The best shape of cluster for the spinless t–V model on the body-centred cubic lattice at n = 1/2

Spinless fermions move on an infinite three-dimensional lattice. The bond vectors, in the lattice basis, are (1,0,0), (0,1,0), (0,0,1), (1,1,1). Each site has eight bonds.

  H = Σ_bonds [−t T_ij + V q_i q_j],

with T_ij = c†_i c_j + h.c. and q_i = n_i − ½. Here t = 1 and V = 0.5. There are n = 1/2 fermions per site, and e is the ground-state energy per site.

Which of these clusters of eight sites gives the highest lower bound on e? Sites are named by position, so 100 is the site at (1,0,0).
  (a) 010 011 021 101 111 112 211 222
  (b) 000 011 101 110 111 112 121 211
  (c) 000 001 011 012 021 110 111 222
  (d) 000 001 010 011 012 021 111 122
  (e) 000 001 010 011 100 111 211 212
  (f) 000 001 010 011 100 111 112 212
  (g) 000 001 010 011 101 111 112 212
  (h) 000 001 011 012 101 111 112 122
  (i) 000 001 010 011 100 101 110 111

Bounds are rounded outwards (lower ones down, upper ones up), and a tiny safety margin can shift even round values. Gaps come from the printed numbers.

Averaging a ground state over the lattice's symmetries keeps its energy and gives equivalent terms equal means. So if a cluster operator h has the same total coefficient, for each type of term, as one cell of H, then e = ⟨h⟩, which is at least the lowest level λ of h over all sectors of particle number. Particle–hole symmetry makes a chemical potential unnecessary. A cluster's means refer to the lowest state of h, or to a mixture if there are several. A cell has four bonds, so with the sites numbered as listed, equal weights are:
cluster | bonds | shape | weight of a bond | of a site
(a) | 12 23 25 45 56 57 58 | tree | 4/7 | 1/8
(b) | 15 25 35 45 56 57 58 | star | 4/7 | 1/8
(c) | 12 17 23 34 35 37 67 78 | 4-ring, four dangling sites | 1/2 | 1/8
(d) | 12 13 17 24 34 45 46 47 48 | three 4-rings, three dangling sites | 4/9 | 1/8
(e) | 12 13 15 16 24 34 46 57 67 78 | four 4-rings, one dangling site | 2/5 | 1/8
(f) | 12 13 15 16 24 27 34 46 67 78 | five 4-rings, two dangling sites | 2/5 | 1/8
(g) | 12 13 16 24 25 27 34 46 56 58 67 78 | ten 4-rings | 1/3 | 1/8
(h) | 12 16 23 25 27 34 36 38 47 56 67 78 | eleven 4-rings | 1/3 | 1/8
(i) | 12 13 15 18 24 26 34 37 48 56 57 68 78 | twelve 4-rings | 4/13 | 1/8

Upper bounds come from trial states. Uncorrelated sites, filled at random, have energy 0. A Hartree–Fock state in a doubled cell (densities that differ by up to 0.62 on equivalent sites) gives e ≤ −1.1419. Separate rods holding 2/3 of the bonds, in matrix-product states of bond dimension 50, give e ≤ −0.8499. A gap is the distance from a lower bound to −1.1419, relative to the energy 1.1419 gained over the uncorrelated sites.

N lists the particle numbers in one optimal mixture, with uncertified probabilities.
cluster | equal weights | optimized weights | gap | N | seconds
(a) | −2.1952 | −1.9268 | 69% | 2 (0.31), 3 (0.19), 5 (0.19), 6 (0.31) | 0.1
(b) | −1.6429 | −1.6429 | 44% | 1 (0.50), 7 (0.50) | 0.3
(c) | −2.3478 | −2.1387 | 87% | 4 | 0.2
(d) | −1.8639 | −1.7556 | 54% | 2 (0.50), 6 (0.50) | 0.1
(e) | −2.0630 | −1.8539 | 62% | 2 (0.02), 3 (0.44), 4 (0.08), 5 (0.44), 6 (0.02) | 0.3
(f) | −2.0421 | −1.8008 | 58% | 3 (0.38), 4 (0.24), 5 (0.38) | 0.3
(g) | −1.7610 | −1.6421 | 44% | 3 (0.075), 4 (0.850), 5 (0.075) | <0.1
(h) | −1.7166 | −1.6270 | 42% | 4 | <0.1
(i) | −1.8685 | −1.7472 | 53% | 4 | <0.1

Cluster (h) is best after optimization, while with equal weights (b) is best. More bonds do not settle it: (i) has 13, against 12 in (h). Reweighting helps (a) most, by 0.2684.

The weights of (c) round to
  h = −0.11 T_12 − 1.09(T_17 + T_23)/2 − 1.81(T_34 + T_35 + T_67 + T_78)/4 − 0.99 T_37 − 0.03 q_1 q_2 + 0.53(q_1 q_7 + q_2 q_3)/2 + 0.94(q_3 q_4 + q_3 q_5 + q_6 q_7 + q_7 q_8)/4 + 0.56 q_3 q_7.
With 0, 1, 2, … fermions the lowest levels are about 0.50, −1.52, −2.08, −2.136, −2.139, −2.136, −2.08, −1.52, 0.50. The proved minimum gives e ≥ −2.1387.

The weights of (g) round to
  h = −3.64(T_12 + T_16 + T_24 + T_25 + T_27 + T_46 + T_56 + T_67)/8 − 0.36(T_13 + T_34 + T_58 + T_78)/4 + 2.02(q_1 q_2 + q_1 q_6 + q_2 q_4 + q_2 q_5 + q_2 q_7 + q_4 q_6 + q_5 q_6 + q_6 q_7)/8 − 0.02(q_1 q_3 + q_3 q_4 + q_5 q_8 + q_7 q_8)/4.
The levels are about 0.50, −1.18, −1.57, −1.643, −1.642, −1.643, −1.57, −1.18, 0.50. The proved minimum gives e ≥ −1.6427. A separate certificate, not shown, has less rounded coefficients, and its own minimum over all particle numbers gives −1.6421.

For (h), h is the sum over rows of the coefficient times the average of the operators.
operators | equal share | mean at equal shares (uncertified) | optimized coefficient, rounded
T_ij, total −4:
  T_12, T_16, T_25, T_34, T_38, T_47, T_56, T_78 | 2/3 | 0.44 | −2.17
  T_23, T_27, T_36, T_67 | 1/3 | 0.21 | −1.83
q_i q_j, total 2:
  q_1 q_2, q_1 q_6, q_2 q_5, q_3 q_4, q_3 q_8, q_4 q_7, q_5 q_6, q_7 q_8 | 2/3 | −0.14 | 0
  q_2 q_3, q_2 q_7, q_3 q_6, q_6 q_7 | 1/3 | −0.10 | 2
The levels are about 0.50, −1.10, −1.41, −1.627, −1.627, −1.627, −1.41, −1.10, 0.50. The proved minimum gives e ≥ −1.6270. Equal weights let ⟨T_12⟩ exceed ⟨T_23⟩ by 0.23, and the optimum brings both to about 0.35.

The gap 0.4851 of (h) splits among the terms of H by the difference of their uncertified means:
term | coefficient per site | mean in the bound | in the best trial state | part of the gap
T_ij | −4 | 0.3469 | 0.2306 | 0.465
q_i q_j | 2 | −0.1198 | −0.1098 | 0.020

Two shapes can share H, each adding its own λ. Pairing (h) with (a), (b), (c), (d), (e), (f), (g) or (i) gains nothing at this precision.

Result: −1.6270 ≤ e ≤ −1.1419, a gap of 42%. The lower bound comes from cluster (h), as worked above.

With V set to zero, the optimized bounds become (a) −1.7889, (b) −1.5119, (c) −2.0001, (d) −1.6330, (e) −1.6330, (f) −1.6181, (g) −1.4143, (h) −1.4143 and (i) −1.6001, so now (g) and (h) tie for best.